Electrons at fillings 2/9, 2/5 and 3/5 of the n = 3 Landau level, with softened Coulomb repulsion

Spin-polarized electrons on the infinite plane are confined to the n = 3 Landau level, with ν particles per flux quantum. Lengths are in magnetic lengths ℓ, and energies in e²/ℓ. The Coulomb law is softened over a length 0.8. The pair potential is v(r) = 1/√(r² + 0.64), with transform v̂(k) = 2π exp(−0.8k)/k. The level's form factor is F = 1 − (3/2)x + (3/8)x² − (1/48)x³, with x = k². We bound ε, the least interaction energy per particle less the uniform mean field, in this projected model.

Bounds are rounded outwards: lower ones and their terms down, and upper ones (the trial states' energies) up. Gaps and percentages come from the printed numbers.

The guiding centres Rⱼ have a structure factor s = ⟨|Σⱼ exp(ik·Rⱼ)|²⟩/N ≥ 0, averaged over angles and without the mean density's peak. Write x = k² and [f] = ∫s f exp(−x/2) dx. A particle has on average aₘ = 2ν − 2(−1)ᵐ + [Lₘ] ≥ 0 partners of relative angular momentum m, with Laguerre's Lₘ(x). The statistics make aₘ = 0 for even m. Pairs of holes can't be negative in number either, so aₘ ≥ 8 − 4/ν for odd m. With U = (1 − (3/2)x + (3/8)x² − (1/48)x³)² v̂/(4π), ε = ε₀ + [U]/2, where ε₀ = −½∫U exp(−x/2) dx = −0.19807, rounded down. Since s ≥ 0, any W ≤ U has [W] ≤ [U]. A certificate is a W whose moment the constraints bound from below. Interval arithmetic proves each inequality for all x > 0.

Those are the pair constraints. For three-fermion operators O, ⟨O†O + OO†⟩ ≥ 0 gives matrix conditions on the same unknowns. T2 is for a pair with odd m and a hole with angular momentum j about it, up to some m + j. Its diagonal is aₘ/4 + [ψ] ≥ 1, where ψ = 2(i!/(i + l)!) xˡ Lᵢ⁽ˡ⁾(x)² exp(−x/2), i = min(m, j) and l = |m − j|. T1 is for three particles, up to some total angular momentum, and starts with 3a₁ + a₃ ≥ 16 − 16/(3ν).

ν = 2/9.
W = 0.009L₀ + 0.0021L₂ + 0.0022L₃ + 0.0037L₄ + 0.0044L₅ + 0.0042L₆ + 0.0021L₇ = 0.0277 − 0.0875x + 0.182x²/2 − 0.2185x³/6 + 0.1622x⁴/24 − 0.0737x⁵/120 + 0.0189x⁶/720 − 0.0021x⁷/5040 ≤ U

x | 0.5 | 0.8 | 2 | 4.2 | 7 | 10 | 15
U | 0.04674 | 0.00024 | 0.05069 | 0.00247 | 0.06806 | 0.08958 | 0.3222
W | 0.00255 | −0.00013 | 0.01547 | 0.00221 | 0.03289 | 0.08603 | −0.1457

So [W] = 0.0206 − 0.0554ν + 0.0022a₃ + 0.0044a₅ + 0.0021a₇, and ε ≥ −0.19807 + 0.00414 = −0.19393.

ν = 2/5.
W = 0.00278L₀ + 0.00205L₂ + 0.00071L₄ + 0.00104L₅ + 0.00198L₆ + 0.00085L₇ = 0.00941 − 0.02997x + 0.06426x²/2 − 0.08259x³/6 + 0.06536x⁴/24 − 0.03077x⁵/120 + 0.00793x⁶/720 − 0.00085x⁷/5040 ≤ U

x | 0.5 | 0.8 | 2 | 4.7 | 7 | 11.2 | 15
U | 0.04674 | 0.00024 | 0.05069 | 0.00020 | 0.06806 | 0.03989 | 0.3222
W | 0.00090 | −0.00002 | 0.00392 | 0.00018 | 0.03861 | 0.03923 | 0.1241

So [W] = 0.01126 − 0.01882ν + 0.00104a₅ + 0.00085a₇, and ε ≥ −0.19807 + 0.00186 = −0.19621.

ν = 3/5. Use the same certificate.

So [W] = 0.002488 + 0.00104(a₅ − 4/3) + 0.00085(a₇ − 4/3), and ε ≥ −0.19807 + 0.00124 = −0.19683.

Upper bounds come from Hartree–Fock states. Uniform occupation gives νε₀, and each density wave adds its direct energy less its exchange.

State | ν = 2/9 | ν = 2/5 | ν = 3/5
uniform occupation | −0.0440 | −0.0792 | −0.1188
stripes | −0.1660 (period 7.1) | −0.1796 (period 7.1) | −0.1857 (period 7.1)
triangular Wigner crystal | −0.1651 | −0.1727 | −0.1811 (of holes)
triangular crystal of 2-particle bubbles | −0.1784 | −0.1729 | −0.1813 (of holes)
triangular crystal of 3-particle bubbles | −0.1660 | −0.1811 | −0.1867 (of holes)
triangular crystal of 4-particle bubbles | −0.1372 | −0.1819 | −0.1873 (of holes)
triangular crystal of 5-particle bubbles | – | −0.1760 | −0.1833 (of holes)

Optimized lower bounds follow, first from the pair constraints up to a given m, and last with one group of them left out.

Constraints | ν = 2/9 | ν = 2/5 | ν = 3/5 | Time
s ≥ 0 alone | −0.1981 | −0.1981 | −0.1981 | –
m ≤ 1 | −0.1981 | −0.1981 | −0.1981 | 0.05 s
m ≤ 3 | −0.1981 | −0.1981 | −0.1981 | 0.06 s
m ≤ 5 | −0.1981 | −0.1981 | −0.1981 | 0.06 s
m ≤ 7 | −0.1937 | −0.1962 | −0.1969 | 0.2 s
m ≤ 11 | −0.1900 | −0.1959 | −0.1966 | 0.1 s
m ≤ 15 | −0.1899 | −0.1959 | −0.1966 | 0.2 s
m ≤ 19 | −0.1899 | −0.1959 | −0.1966 | 0.2 s
pairs and T1 to 15 | −0.1899 | −0.1945 | −0.1957 | 0.4 s
pairs and T2 to 4 | −0.1899 | −0.1959 | −0.1966 | 0.2 s
pairs and T2 to 10 | −0.1895 | −0.1926 | −0.1945 | 1.0 s
pairs and T1 to 15 and T2 to 16 | −0.1890 | −0.1919 | −0.1940 | 1.5 s
m ≤ 19 without the statistics' zeros | −0.1900 | −0.1960 | −0.1967 | –
m ≤ 19 without aₘ ≥ 0 | −0.1963 | −0.1967 | −0.1966 | –
m ≤ 19 without hole pairs | – | – | −0.1972 | –

With gaps relative to the best trial state's gain over uniform occupation:
At ν = 2/9, −0.1890 ≤ ε ≤ −0.1784 (7.9%); T1 and T2 close 7.8% of the gap that pairs leave.
At ν = 2/5, −0.1919 ≤ ε ≤ −0.1819 (9.7%); T1 and T2 close 29% of the gap that pairs leave.
At ν = 3/5, −0.1940 ≤ ε ≤ −0.1873 (9.8%); T1 and T2 close 28% of the gap that pairs leave.

The first amplitudes at the relaxations' optima are uncertified, and 0 means under 0.0005.

m | 1 | 3 | 5 | 7
pseudopotential Vₘ | 0.301 | 0.264 | 0.237 | 0.207
ν = 2/9: aₘ with pair constraints | 0.97 | 0 | 0 | 0
with T1 and T2 | 0.98 | 0 | 0 | 0
in the best trial state | 1.00 | 0.02 | 0.12 | 0.41
ν = 2/5: aₘ with pair constraints | 1.94 | 1.07 | 0 | 0
with T1 and T2 | 1.83 | 0.85 | 0.61 | 0.69
in the best trial state | 1.82 | 1.04 | 0.90 | 1.04
ν = 3/5: aₘ with pair constraints | 2.62 | 2.05 | 1.33 | 1.33
with T1 and T2 | 2.56 | 1.90 | 1.74 | 1.79
in the best trial state | 2.55 | 2.03 | 1.93 | 2.02